Conserved strings in an Ising model with transverse fields on some sites on two triangles that share a side

Each site has a spin ½ with Pauli matrices X, Y, Z, and a string is a product of these. Find the lowest eigenvalue E₀, and the next, of
  (a) H = −4Z₁Z₂ − 4Z₁Z₃ − 3Z₂Z₃ − Z₂Z₄ − Z₃Z₄ − X₂
  (b) H = −Z₁Z₂ − Z₁Z₃ − Z₂Z₃ − Z₂Z₄ − Z₃Z₄ − 4X₃
  (c) H = Z₁Z₂ + Z₁Z₃ − 2Z₂Z₃ + Z₂Z₄ + Z₃Z₄ − 2X₂

Lower bounds are rounded down. Percentages come from the rounded numbers as printed.

(a) A sum Σ aP of mutually anticommuting strings squares to Σ a², so it is at least −√(Σ a²). Splitting the terms into such groups,
  −X₂ − 4Z₁Z₂ ≥ −√(1 + 16) = −√17
  −4Z₁Z₃ − 3Z₂Z₃ − Z₂Z₄ − Z₃Z₄ ≥ −9 (term by term)
and E₀ ≥ −9 − √17 ≥ −13.1232.

The independent strings q₁ = Z₁Z₃ and q₂ = Z₁Z₄ commute with each other and with every term, so each can be set to ±1. Since Z₂Z₃ = q₁·Z₁Z₂, Z₂Z₄ = q₂·Z₁Z₂, Z₁Z₃ = q₁, Z₃Z₄ = q₁q₂,
  H = −4q₁ − q₁q₂ + (−4 − 3q₁ − q₂)Z₁Z₂ − X₂.
Here Z₁Z₂ and X₂ anticommute. In a sector their sum is traceless, and gives a square root with either sign.

Each row is a sector. Its lowest level is the constant, if any, minus the length of each vector of coefficients.
q₁ q₂ | constant | coefficients of Z₁Z₂, X₂ | lowest level
+ + | −5 | (−8, −1) | −5 − √65 ≈ −13.062
+ − | −3 | (−6, −1) | −3 − √37 ≈ −9.083
− + | 5 | (−2, −1) | 5 − √5 ≈ 2.764
− − | 3 | (0, −1) | 2

Each choice of the q's and of the roots' signs holds two states. So E₀ = −5 − √65 ≈ −13.0623, with two states. The next level is −3 − √37, and the gap is 2 − √37 + √65 ≈ 3.9795. The first bound was 0.47% too low.

(b) Grouping the terms,
  −4X₃ − Z₁Z₃ ≥ −√(16 + 1) = −√17
  −Z₁Z₂ − Z₂Z₃ − Z₂Z₄ − Z₃Z₄ ≥ −4 (term by term)
and E₀ ≥ −4 − √17 ≥ −8.1232.

The independent strings q₁ = Z₁Z₂ and q₂ = Z₁Z₄ commute with each other and with every term, so each can be set to ±1. Since Z₂Z₃ = q₁·Z₁Z₃, Z₃Z₄ = q₂·Z₁Z₃, Z₁Z₂ = q₁, Z₂Z₄ = q₁q₂,
  H = −q₁ − q₁q₂ + (−1 − q₁ − q₂)Z₁Z₃ − 4X₃.
Here Z₁Z₃ and X₃ anticommute. In a sector their sum is traceless, and gives a square root with either sign.

q₁ q₂ | constant | coefficients of Z₁Z₃, X₃ | lowest level
+ + | −2 | (−3, −4) | −7
+ − | 0 | (−1, −4) | −√17 ≈ −4.123
− + | 2 | (−1, −4) | 2 − √17 ≈ −2.123
− − | 0 | (1, −4) | −√17 ≈ −4.123

Each choice of the q's and of the roots' signs holds two states. So E₀ = −7, with two states. The next level is −√17, and the gap is 7 − √17 ≈ 2.8769. The first bound was 16% too low.

(c) Grouping the terms,
  −2X₂ − 2Z₂Z₃ ≥ −√(4 + 4) = −2√2
  Z₁Z₂ + Z₁Z₃ + Z₂Z₄ + Z₃Z₄ ≥ −4 (term by term)
and E₀ ≥ −4 − 2√2 ≥ −6.8285.

The independent strings q₁ = Z₁Z₃ and q₂ = Z₁Z₄ commute with each other and with every term, so each can be set to ±1. Since Z₂Z₃ = q₁·Z₁Z₂, Z₂Z₄ = q₂·Z₁Z₂, Z₁Z₃ = q₁, Z₃Z₄ = q₁q₂,
  H = q₁ + q₁q₂ + (1 − 2q₁ + q₂)Z₁Z₂ − 2X₂.
Here Z₁Z₂ and X₂ anticommute. In a sector their sum is traceless, and gives a square root with either sign.

q₁ q₂ | constant | coefficients of Z₁Z₂, X₂ | lowest level
+ + | 2 | (0, −2) | 0
+ − | 0 | (−2, −2) | −2√2 ≈ −2.828
− + | −2 | (4, −2) | −2 − 2√5 ≈ −6.472
− − | 0 | (2, −2) | −2√2 ≈ −2.828

Each choice of the q's and of the roots' signs holds two states. So E₀ = −2 − 2√5 ≈ −6.4721, with two states. The next level is −2√2, and the gap is 2 − 2√2 + 2√5 ≈ 3.6437. The first bound was 5.5% too low.